Counting the levels of KF²⁷⁺ under −28.125 at R = 0.8

An electron in ℝ³ has H = −½Δ − 19/r_A − 9/r_B in atomic units, with A and B fixed 0.8 apart. How many states, not counting spin, lie below E = −28.125?

Intervals for energies are rounded outwards (lower ends down, upper ends up). The percentage comes from the printed numbers.

The united atom, of charge 28, has n < 56/15 there, or 1 + 4 + 9 = 14 states. The classical phase space holds 13.1. None of this is a proof.

With ξ = (r_A+r_B)/0.8, η = (r_B−r_A)/0.8 and axial angular momentum ±m, 2r_Ar_B(H + 28.125) splits into
X = −∂(ξ²−1)∂ + m²/(ξ²−1) + 9(ξ²−1) − 22.4ξ and Y = −∂(1−η²)∂ + m²/(1−η²) + 9(1−η²) − 8η.
Its positive prefactor keeps the number of negative directions, so each pair of eigenvalues with αᵢ + βⱼ < 0 is one level under −28.125, whose united-atom name has l = j+m and n = i+l+1. On Laguerre and Legendre series X and Y are diagonal plus squares. Dropping all squares gives αᵢ ≥ 6(2i+m+1) − m²/4 − 7336/225 and βⱼ ≥ l(l+1) − 8. Keeping the squares among the first N and L coefficients raises these floors, and setting the other coefficients to zero gives ceilings. That brackets the number of levels at each m:
N | L | m=0 | m=1 | m=2 | m≥3 | states | time
0 | 0 | 0–14 | 0–8 | 0–4 | 0–1 | 0–40 | 1 ms
2 | 3 | 4–11 | 2–5 | 1 | 0 | 10–23 | 7 ms
3 | 5 | 6–7 | 3–4 | 1 | 0 | 14–17 | 9 ms
4 | 7 | 6 | 3 | 1 | 0 | 14 | 10 ms

Here are the eigenvalues, each certified to a unit in its last place, and the last β with which each α has a negative sum. All of them grow with m, so the first empty m ends the list.
m = 0: α = −20.0, −10.7, 2.6, …; β = −1.7, 8.7, 11.5, 17.2, 24.9, …. −20.0 pairs up to 17.2 (1sσ to 4fσ); −10.7 pairs up to 8.7 (2sσ, 3pσ).
m = 1: α = −16.7, −5.0, 9.8, …; β = 4.7, 12.6, 17.4, …. −16.7 pairs up to 12.6 (2pπ, 3dπ); −5.0 pairs up to 4.7 (3pπ).
m = 2: α = −13.1, 0.6, …; β = 11.4, 18.4, …. −13.1 pairs up to 11.4 (3dδ).
m = 3: α = −9.1, …; β = 18.7, …. No sum is negative.
That makes exactly 6 + 2×(3 + 1) = 14 states.

Compared with the united atom, 4fσ has sunk below −28.125 while 3sσ has risen above −28.125. The last level in is 3pπ, in [−28.45, −28.44], and the first out is 3sσ, in [−27.17, −27.16]. Phase space was 6.4% too low.

At R = 0.4, X's last terms become 2.25(ξ²−1) − 11.2ξ, and Y's 2.25(1−η²) − 4η.
m = 0: α = −13.0, −8.0, −0.7, 9.1, …; β = −0.7, 4.0, 7.4, 13.3, …. −13.0 pairs up to 7.4 (1sσ to 3dσ); −8.0 pairs up to 7.4 (2sσ to 4dσ); −0.7 pairs up to −0.7 (3sσ).
m = 1: α = −12.3, −5.3, 3.5, …; β = 2.9, 7.5, 13.3, …. −12.3 pairs up to 7.5 (2pπ, 3dπ); −5.3 pairs up to 2.9 (3pπ).
m = 2: α = −11.2, −2.7, …; β = 7.5, 13.5, …. −11.2 pairs up to 7.5 (3dδ).
m = 3: α = −9.8, …; β = 13.8, …. No sum is negative.
That makes exactly 7 + 2×(3 + 1) = 15 states. From R = 0.8, the list gains 3sσ and 4dσ but loses 4fσ.

At R = 1.6, X's last terms become 36(ξ²−1) − 44.8ξ, and Y's 36(1−η²) − 16η.
m = 0: α = −35.9, −15.1, 9.8, …; β = −3.7, 18.9, 25.3, 35.5, 40.8, …. −35.9 pairs up to 35.5 (1sσ to 4fσ); −15.1 pairs up to −3.7 (2sσ).
m = 1: α = −26.7, −3.6, …; β = 8.7, 28.9, …. −26.7 pairs up to 8.7 (2pπ).
m = 2: α = −17.2, …; β = 21.1, …. No sum is negative.
That makes exactly 5 + 2×(1) = 7 states. From R = 0.8, the list loses 3dδ, 3dπ, 3pπ and 3pσ.